A two-dimensional donor with Rashba and Dresselhaus couplings, in an in-plane Zeeman field

In effective atomic units, H = ½p² − 2σ_yp_x − σ_x − 1/r, with Pauli matrices σ. The Rashba and Dresselhaus constants are 1 and −1, with x along [110]. Enclose E, the second level with even parity under x → −x combined with σ_x, in the 2D continuum.

Bounds are rounded outwards (lower ones down, upper ones up). Gaps and percentages come from the printed numbers.

Without the attraction, H₀ has the lowest band ½p² − √((2p_x)² + 1²). At its minimum the spin makes an angle with the field whose cosine is 0.25, and the energy is E₀ = −2²/2 − 1²/8 = −2.125. Below, a label (m, spin) stands for its normalized projection on the mirror sector, so that m = 0 with ↑ has the spinor (|↑⟩ + |↓⟩)/√2.

Giving 0.125p² to the attraction puts its second level in this sector, n = 3/2, at −(2/9)/0.25. Then the band of H₀ − 0.125p² starts at −2²/1.5 − 0.75·1²/8 = −265/96. Together, E ≥ −3.6494.

To prove E ≥ ε, show that H − ε has at most one negative eigenvalue. For a share t of the kinetic energy, write H − ε = [t(p² + λ²)/2 − 1/r] + W. The bracket is diagonal in the Sturmians, which are Coulomb functions with the common exponent λ and ⟨1/r⟩ = 1. Its entries are tλn − 1, with n = radial nodes + |m| + ½, so only the first few are negative. If W ≥ 0, then W ≥ WP(PWP)⁻¹PW for any projector P (Aronszajn), and with P on a few Sturmians that leaves a finite matrix.

Now P takes all Sturmians with n ≤ N. The upper bound is Rayleigh–Ritz's in the same shells, with its own λ, and both are checked in interval arithmetic.
N | functions | λ | t | lower | upper | gap/binding | seconds, given λ
3/2 | 4 | 2.4 | 0.2 | −3.18 | −1.2 | 7.5 | 0.01
5/2 | 9 | 2.4 | 0.14 | −2.86 | −1.66 | 4.5 | 0.01
9/2 | 25 | 2 | 0.12 | −2.63 | −2.11 | 2.0 | 0.01
13/2 | 49 | 2 | 0.089 | −2.51 | −2.28 | 0.87 | 0.01
19/2 | 100 | 2 | 0.073 | −2.422 | −2.362 | 0.23 | 0.02
27/2 | 196 | 2 | 0.067 | −2.3944 | −2.3863 | 0.031 | 0.04
39/2 | 400 | 2 | 0.066 | −2.39028 | −2.39001 | 0.0010 | 0.2
49/2 | 625 | 2 | 0.066 | −2.390152 | −2.390140 | 4.5e-5 | 0.5
The binding energy obeys 0.265140 ≤ E₀ − E ≤ 0.265152, and relative gaps use its lower end. The earlier lower bound falls short of the best upper one by 475% (shared kinetic energy).

Keeping only the lowest angular momenta, at N = 27/2 and the same λ, with t searched afresh:
max abs(m) | its weight in ψ at N = 49/2 (uncertified) | lower | upper
0 | 0.2119 | −3.8 | −1.2
1 | 0.1284 | −3.21 | −1.72
2 | 0.1885 | −2.86 | −2.07
3 | 0.1031 | −2.72 | −2.22
4 | 0.1345 | −2.61 | −2.295

The best Ritz function's moments (uncertified) are ⟨1/r⟩ ≈ 0.541, ⟨r⟩ ≈ 2.63, ⟨σ_yp_x⟩ ≈ 1.81 and ⟨σ_x⟩ ≈ 0.310.

Other levels, bounded the same way:
sector | level | lower | upper | level − E ≥ | ≤
odd mirror parity | 1 | −3.78380 | −3.78378 | −1.39366 | −1.39362
even mirror parity | 1 | −4.46960 | −4.46959 | −2.07946 | −2.07943

Varying the Zeeman field:
Zeeman field | E₀ | binding at least | at most
0 | −2 | 0.2217 | 0.2230
0.5 | −65/32 | 0.23943 | 0.24024
1 | −2.125 | 0.26514 | 0.26516
2 | −2.5 | 0.34466 | 0.34467
4 | −4 | 0.42861 | 0.42864